Interstitial ordering on the fcc lattice, with a hard core, V₆, V₇, V₈ and V₉

The infinite fcc lattice consists of the integer points (x, y, z) with x + y + z even, with metric R² = x² + y² + z². Each site has an occupation n = 0 or 1, and H = Σ V nᵢnⱼ, counting each pair once, with couplings labelled by symmetry class. No two particles may form a pair of class 1, 2, 3, 4 or 5. The particles model guest atoms in the octahedral holes of an fcc host, ignoring any lower symmetry of the host.

class | R² | example | pairs per site
1 | 2 | (0,0,0) to (1,1,0) | 6
2 | 4 | (0,0,0) to (2,0,0) | 3
3 | 6 | (0,0,0) to (2,1,1) | 12
4 | 8 | (0,0,0) to (2,2,0) | 6
5 | 10 | (0,0,0) to (3,1,0) | 12
6 | 12 | (0,0,0) to (2,2,2) | 4
7 | 14 | (0,0,0) to (3,2,1) | 24
8 | 16 | (0,0,0) to (4,0,0) | 3
9 | 18 | (0,0,0) to (4,1,1) | 12

Bound the least energy per site E₀ at each filling θ from 0 to close packing, for (V₆, V₇, V₈, V₉) = (12, 4, 13, −13), (12, 13, 13, 8) and (−20, 17, 17, 14).

With spatial averages θ = ⟨n⟩ and P = ⟨nᵢnⱼ⟩, the energy per site is E = 4V₆P₆ + 24V₇P₇ + 3V₈P₈ + 12V₉P₉. An inequality that holds in every state of a small cluster can be averaged over all the cluster's symmetry images. That makes it a linear constraint on these moments in any configuration, periodic or not. Below, a, b, c, … are the values on a cluster's sites, in order, and brackets give the classes of their pairs. Coexisting domains of two structures attain the chord between their points (θ, E). Kanamori's method proves a chord to be E₀ by writing E minus the chord as a sum of nonnegative terms.

For (12, 4, 13, −13), E = 48P₆ + 96P₇ + 39P₈ − 156P₉. A search of periodic cells suggests these structures, with moments (θ, P₆, P₇, P₈, P₉):
I: the empty lattice; (0, 0, 0, 0, 0); E = 0
II: particles only at (0,0,0), with periods (4,1,1), (1,4,1), (1,1,4) (27-site cell); (1/27, 0, 0, 0, 1/108); E = −13/9
III: particles only where 5x − 3y + 2z ≡ 0 mod 19 (19-site cell); (1/19, 1/76, 1/152, 0, 1/76); E = −15/19
IV: particles only at (0,0,0), with periods (2,2,2), (2,−2,2), (−2,2,2) (16-site cell); (1/16, 1/16, 0, 1/16, 0); E = 87/16

On the 20-site cluster a (1,1,−2), b (0,0,0), c (2,0,0), d (1,1,0), e (0,2,0), f (2,2,0), g (1,−2,1), k (1,0,1), l (−2,1,1), m (0,1,1), o (2,1,1), p (4,1,1), r (1,2,1), s (1,4,1), t (0,0,2), u (2,0,2), v (1,1,2), w (0,2,2), β (2,2,2), γ (1,1,4), add these lines, whose means follow the arrows:
  a + g + l + p + s + γ → 6θ
  −(av + dγ + gr + ks + lo + mp) → −6P₈
  −(at + au + aw + aβ + bp + bs + bγ + cl + cs + cγ + eg + ep + eγ + fg + fl + fγ + gw + gβ + lu + lβ + pt + pw + st + su) → −24P₉
Over 144 allowed states the least sum is 0, so L₁ = θ − P₈ − 4P₉ ≥ 0.
Chord I–II is exact, as E + 39θ = 39L₁ + 48P₆ + 96P₇ + 78P₈ ≥ 0.
On the 25-site cluster a (1,0,−1), b (0,1,−1), c (2,1,−1), d (1,2,−1), e (1,−1,0), f (0,0,0), g (2,0,0), k (−1,1,0), l (1,1,0), m (3,1,0), o (0,2,0), p (2,2,0), r (0,−1,1), s (2,−1,1), t (−1,0,1), u (1,0,1), v (3,0,1), w (0,1,1), β (2,1,1), γ (1,2,1), ζ (0,0,2), η (2,0,2), κ (1,1,2), ξ (0,2,2), π (2,2,2), add:
  −(a + b + c + d + e + f + g + k + l + m + o + p + r + s + t + u + v + w + β + γ + ζ + η + κ + ξ + π) → −25θ
  bs + cr + dt + dv + fπ + gξ + oη + pζ → 8P₆
  aξ + aπ + bv + bη + bπ + ct + cζ + cξ + dr + ds + dζ + dη + eξ + eπ + ks + kη + kπ + mr + mζ + mξ + os + ov + pr + pt + rπ + sξ + tπ + vξ → 28P₇
  km + tv → 2P₈
  kv + mt → 2P₉
Over 67 allowed states the least sum is −1, so L₂ = 1 − 25θ + 8P₆ + 28P₇ + 2P₈ + 2P₉ ≥ 0.
Chord II–III is not proved: E − (42θ − 162/49) = (1992/49)L₁ + (162/49)L₂ + (1056/49)P₆ + (24/7)P₇ + (3579/49)P₈ ≥ 0 falls 15/49 short, at moments (2/49, 0, 0, 0, 1/98) for which no structure was found.
On a (1,3,−2), b (0,0,0), c (2,0,0), d (−1,1,0), e (3,1,0), f (0,1,1), g (2,1,1), add:
  a → θ
  −(ad + ae) → −2P₆
  −(ab + ac + af + ag) → −4P₇
  de → P₈
Over 16 allowed states the least sum is 0, so L₃ = θ − 2P₆ − 4P₇ + P₈ ≥ 0.
On a (1,0,−1), b (1,−1,0), c (0,0,0), d (0,2,0), e (0,1,1), f (4,1,1), g (0,0,2), add:
  f → θ
  −(af + bf) → −2P₇
  −ef → −P₈
  −(cf + df + fg) → −3P₉
Over 14 allowed states the least sum is 0, so L₄ = θ − 2P₇ − P₈ − 3P₉ ≥ 0.
On a (0,0,−2), b (0,−1,−1), c (−1,0,−1), d (1,0,−1), e (0,1,−1), f (0,−2,0), g (−1,−1,0), k (1,−1,0), l (−2,0,0), m (0,0,0), o (2,0,0), p (−1,1,0), r (1,1,0), s (0,2,0), t (0,−1,1), u (−1,0,1), v (1,0,1), w (0,1,1), β (2,1,1), γ (1,2,1), ζ (0,0,2), add:
  −(a + b + c + d + e + f + g + k + l + m + o + p + r + s + t + u + v + w + β + γ + ζ) → −21θ
  bβ + cγ → 2P₆
  aβ + aγ + bγ + cβ + fβ + gβ + gγ + lγ → 8P₇
  aζ + fs + lo → 3P₈
  fγ + lβ → 2P₉
Over 37 allowed states the least sum is −1, so L₅ = 1 − 21θ + 2P₆ + 8P₇ + 3P₈ + 2P₉ ≥ 0.
Chord III–IV is exact, as E − (631θ − 34) = 5L₁ + 10L₃ + 68L₄ + 34L₅ ≥ 0.
Also 1/16 − θ = (1/16)L₃ + (1/4)L₄ + (1/16)L₅ + (1/4)P₇ + (5/8)P₉, so IV is close-packed.

A linear program at fixed θ also bounds E₀, starting from the range that the one-site moment leaves each term alone (Fréchet's inequalities). The table gives its bound at the θ of II, III and IV as larger clusters are admitted, and the worst gap there, relative to |E| = 87/16 of IV.

θ | 1/27 | 1/19 | 1/16 | gap
each term alone (Fréchet) | −52/9 | −156/19 | −39/4 | 279%
plus L on ≤ 7 sites | −52/27 | −52/19 | −13/4 | 160%
plus L on ≤ 20 sites | −13/9 | −39/19 | −39/16 | 145%
plus L on ≤ 21 sites | −13/9 | −15/19 | 87/16 | 0
plus L on ≤ 25 sites | −13/9 | −15/19 | 87/16 | 0

For (12, 13, 13, 8), E = 48P₆ + 312P₇ + 39P₈ + 96P₉. The candidates are:
I: θ = 0, E = 0
V: particles only at (0,0,0), with periods (3,3,0), (3,0,3), (0,3,3) (27-site cell); (1/27, 0, 0, 0, 0); E = 0
IV: θ = 1/16, E = 87/16

Chord I–V is exact, as E = 48P₆ + 312P₇ + 39P₈ + 96P₉ ≥ 0.
On a (1,1,−2), b (1,0,−1), c (0,1,−1), d (2,1,−1), e (1,2,−1), f (1,−1,0), g (0,0,0), k (2,0,0), l (−1,1,0), m (1,1,0), o (3,1,0), p (0,2,0), r (2,2,0), s (1,3,0), t (0,−1,1), u (2,−1,1), v (−1,0,1), w (1,0,1), β (3,0,1), γ (0,1,1), ζ (2,1,1), η (1,2,1), κ (0,0,2), ξ (2,0,2), π (1,1,2), add:
  −(a + b + c + d + e + f + g + k + l + m + o + p + r + s + t + u + v + w + β + γ + ζ + η + κ + ξ + π) → −25θ
  cu + dt + ev + eβ + pξ + rκ → 6P₆
  at + au + av + aβ + cβ + cξ + dv + dκ + et + eu + eκ + eξ + lu + lξ + ot + oκ + pu + pβ + rt + rv + sv + sβ + sκ + sξ → 24P₇
  aπ + fs + lo + vβ → 4P₈
  aκ + aξ + lβ + ov + st + su → 6P₉
Over 69 allowed states the least sum is −1, so L₆ = 1 − 25θ + 6P₆ + 24P₇ + 4P₈ + 6P₉ ≥ 0.
Chord V–IV is not proved: E − ((2349/11)θ − 2085/242) = (447/242)L₃ + (2085/242)L₆ + (13626/121)P₇ + (651/242)P₈ + (5361/121)P₉ ≥ 0 falls 171/242 short, at moments (1/22, 1/44, 0, 0, 0) for which no structure was found.
At θ = 1/16 the linear program's bound, with Fréchet's inequalities always kept, drops from 87/16 to 39/8 without L₅. No other single L matters there.

For (−20, 17, 17, 14), E = −80P₆ + 408P₇ + 51P₈ + 168P₉. The candidates are:
I: θ = 0, E = 0
VI: particles only at (0,0,0), (−2,2,2), with periods (4,4,0), (4,0,4), (0,4,4) (64-site cell); (1/32, 1/64, 0, 0, 0); E = −5/4
IV: θ = 1/16, E = −29/16

Chord I–VI is exact, as E + 40θ = 40L₃ + 568P₇ + 11P₈ + 168P₉ ≥ 0.
Chord VI–IV is not proved: E − (−18θ − 1) = 43L₃ + L₆ + 556P₇ + 4P₈ + 162P₉ ≥ 0 falls 5/16 short, at moments (1/22, 1/44, 0, 0, 0) for which no structure was found.
At θ = 1/16 the linear program's bound drops from −29/16 to −107/56 without L₅. No other single L matters there.

The searches whose results were kept took 2 s, with candidate clusters and inequalities already listed.